Borromean windows of AAABB and its parts, in soft-core wells

Particles move in the three-dimensional continuum at zero total momentum, with H = Σkᵢpᵢ² + gΣxᵢⱼ v(rᵢⱼ), p = −i∇ and v(r) = 6 exp(−(r/0.4)²) − exp(−r²). Here k = ħ²/2m is 1 for A and 1/5 for B, and x is 0 for AA, 1 for AB and 0 for BB. Like particles are bosons. For AAB, ABB, AAAB, AABB and AAABB, numbered as written, bound the critical g above which H has negative spectrum. Which can be bound while none of their parts is?

Bounds are rounded outwards (lower ones down, upper ones up), which can only narrow a proved window. The table's ratios come from the printed bounds, and are also rounded outwards.

Counting nodes at zero energy shows that p² + gv first binds at g₀ ∈ [4.928, 4.9281]. So a pair binds at g₀(kᵢ + kⱼ)/x, which is in [5.913, 5.914] for AB.
If the kinetic energy T is at least Σaᵢⱼpᵢⱼ², with each pᵢⱼ conjugate to rᵢⱼ, then H ≥ 0 for g ≤ g₀ min(a/x). The naive shares (kᵢ + kⱼ)/(number of bodies − 1) drop each pair's overall motion, and Hall and Post's (kᵢ + kⱼ)(mᵢ + mⱼ)/Σm do not. Better still, take a simplex with squared edges Dᵢⱼ, put (Dⱼₗ − Dᵢₗ)/2Dᵢⱼ of each spectator's pₗ into pᵢⱼ, match T whenever pᵢ = −pⱼ and the rest vanish, and tune D until a is nearly proportional to x. Shares and their equations are exact rationals, used unrounded, and decimals of a/x are rounded down. In the other direction, a trial state has negative energy above g = ⟨T⟩/⟨−Σxv⟩.

AAB. For AB, the naive a/x = 3/5 gives 2.956, and Hall and Post's 36/35 gives 5.068. Edges D₁₂ = 64 and D₁₃ = 35 give p₁₂ = (p₁ − p₂)/2 and p₁₃ = (p₁ − p₃)/2 − (29/70)p₂. Matching needs
a₁₂ + (2048/1225) a₁₃ = 2
(1/4) a₁₂ + (1234/1225) a₁₃ = 6/5
so T = (26/1805) p₁₂² + (1715/1444) (p₁₃² + p₂₃²). Now a/x ≥ 1.187, and nothing binds up to 5.849.

ABB. For AB, the naive a/x = 3/5 gives 2.956, and Hall and Post's 0.6545 gives 3.225. Edges D₁₂ = 26 and D₂₃ = 24 give p₁₂ = (p₁ − p₂)/2 − (1/26)p₃ and p₂₃ = (p₂ − p₃)/2. Matching needs
1.2899 a₁₂ + (1/4) a₂₃ ≈ 1.2
0.4260 a₁₂ + a₂₃ ≈ 0.4
so T = 0.9295 (p₁₂² + p₁₃²) + 0.004 p₂₃². Now a/x ≥ 0.9295, and nothing binds up to 4.580.

AAAB. For AB, the naive a/x = 2/5 gives 1.971, and Hall and Post's 9/10 gives 4.435. Edges D₁₂ = 79 and D₁₄ = 43 give p₁₂ = (p₁ − p₂)/2 and p₁₄ = (p₁ − p₄)/2 − (18/43)(p₂ + p₃). Matching needs
(3/2) a₁₂ + 1.6877 a₁₄ ≈ 2
(1/2) a₁₂ + 1.0133 a₁₄ ≈ 1.2
so T ≈ 0.00192 (p₁₂² + p₁₃² + p₂₃²) + 1.183 (p₁₄² + p₂₄² + p₃₄²). Now a/x ≥ 1.183, and nothing binds up to 5.829.

AABB. For AB, the naive a/x = 2/5 gives 1.971, and Hall and Post's 3/5 gives 2.956. Edges D₁₂ = 121, D₁₃ = 77 and D₃₄ = 54 give p₁₂ = (p₁ − p₂)/2, p₁₃ = (p₁ − p₃)/2 − (2/7)p₂ − (23/154)p₄ and p₃₄ = (p₃ − p₄)/2. Matching needs
a₁₂ + (121/49) a₁₃ = 2
(1/4) a₁₂ + 1.4862 a₁₃ + (1/4) a₃₄ ≈ 1.2
0.4918 a₁₃ + a₃₄ ≈ 0.4
so T ≈ 0.01355 p₁₂² + 0.8044 (p₁₃² + p₁₄² + p₂₃² + p₂₄²) + 0.004364 p₃₄². Now a/x ≥ 0.8044, and nothing binds up to 3.964.

AAABB. For AB, the naive a/x = 3/10 gives 1.478, and Hall and Post's 0.5538 gives 2.729. Edges D₁₂ = 96, D₁₄ = 59 and D₄₅ = 35 give p₁₂ = (p₁ − p₂)/2, p₁₄ = (p₁ − p₄)/2 − (37/118)(p₂ + p₃) − (12/59)p₅ and p₄₅ = (p₄ − p₅)/2. Matching needs
(3/2) a₁₂ + 2.6475 a₁₄ ≈ 2
(1/2) a₁₂ + 1.5886 a₁₄ + (1/4) a₄₅ ≈ 1.2
0.5279 a₁₄ + a₄₅ ≈ 0.4
so T ≈ 0.001051 (p₁₂² + p₁₃² + p₂₃²) + 0.7548 (p₁₄² + p₁₅² + p₂₄² + p₂₅² + p₃₄² + p₃₅²) + 0.001551 p₄₅². Now a/x ≥ 0.7548, and nothing binds up to 3.719.

Sums of correlated Gaussians (their number and time in brackets) give upper bounds. A cluster also has negative spectrum once any part of it does, which gives the better upper bound 5.914 for AAB (from AB) and 5.914 for AAAB (from AB). The last column is the critical g relative to the g at which one of the cluster's pairs first binds, so it is at most 1.
cluster | critical g ≥ | ≤, small basis | ≤, large basis | ratio
AAB | 5.849 | 5.930 (8, 0.1 s) | 5.919 (32, 1.1 s) | [0.989, 1.000]
ABB | 4.580 | 5.427 (8, 0.1 s) | 5.370 (32, 0.8 s) | [0.774, 0.909]
AAAB | 5.829 | 6.140 (6, 0.2 s) | 5.924 (28, 1.8 s) | [0.985, 1.000]
AABB | 3.964 | 4.924 (10, 0.4 s) | 4.889 (48, 6.3 s) | [0.670, 0.827]
AAABB | 3.719 | 4.679 (6, 0.5 s) | 4.637 (28, 14 s) | [0.628, 0.785]
For AAB no window below the pair's 5.913 is proved. ABB is bound with no bound part for 5.370 < g ≤ 5.913. For AAAB no window below the pair's 5.913 is proved. AABB has negative spectrum before any pair does, but ABB is only excluded up to 4.580, so which of them binds first is undecided. AAABB has negative spectrum before any pair does, but AABB is only excluded up to 3.964, so which of them binds first is undecided.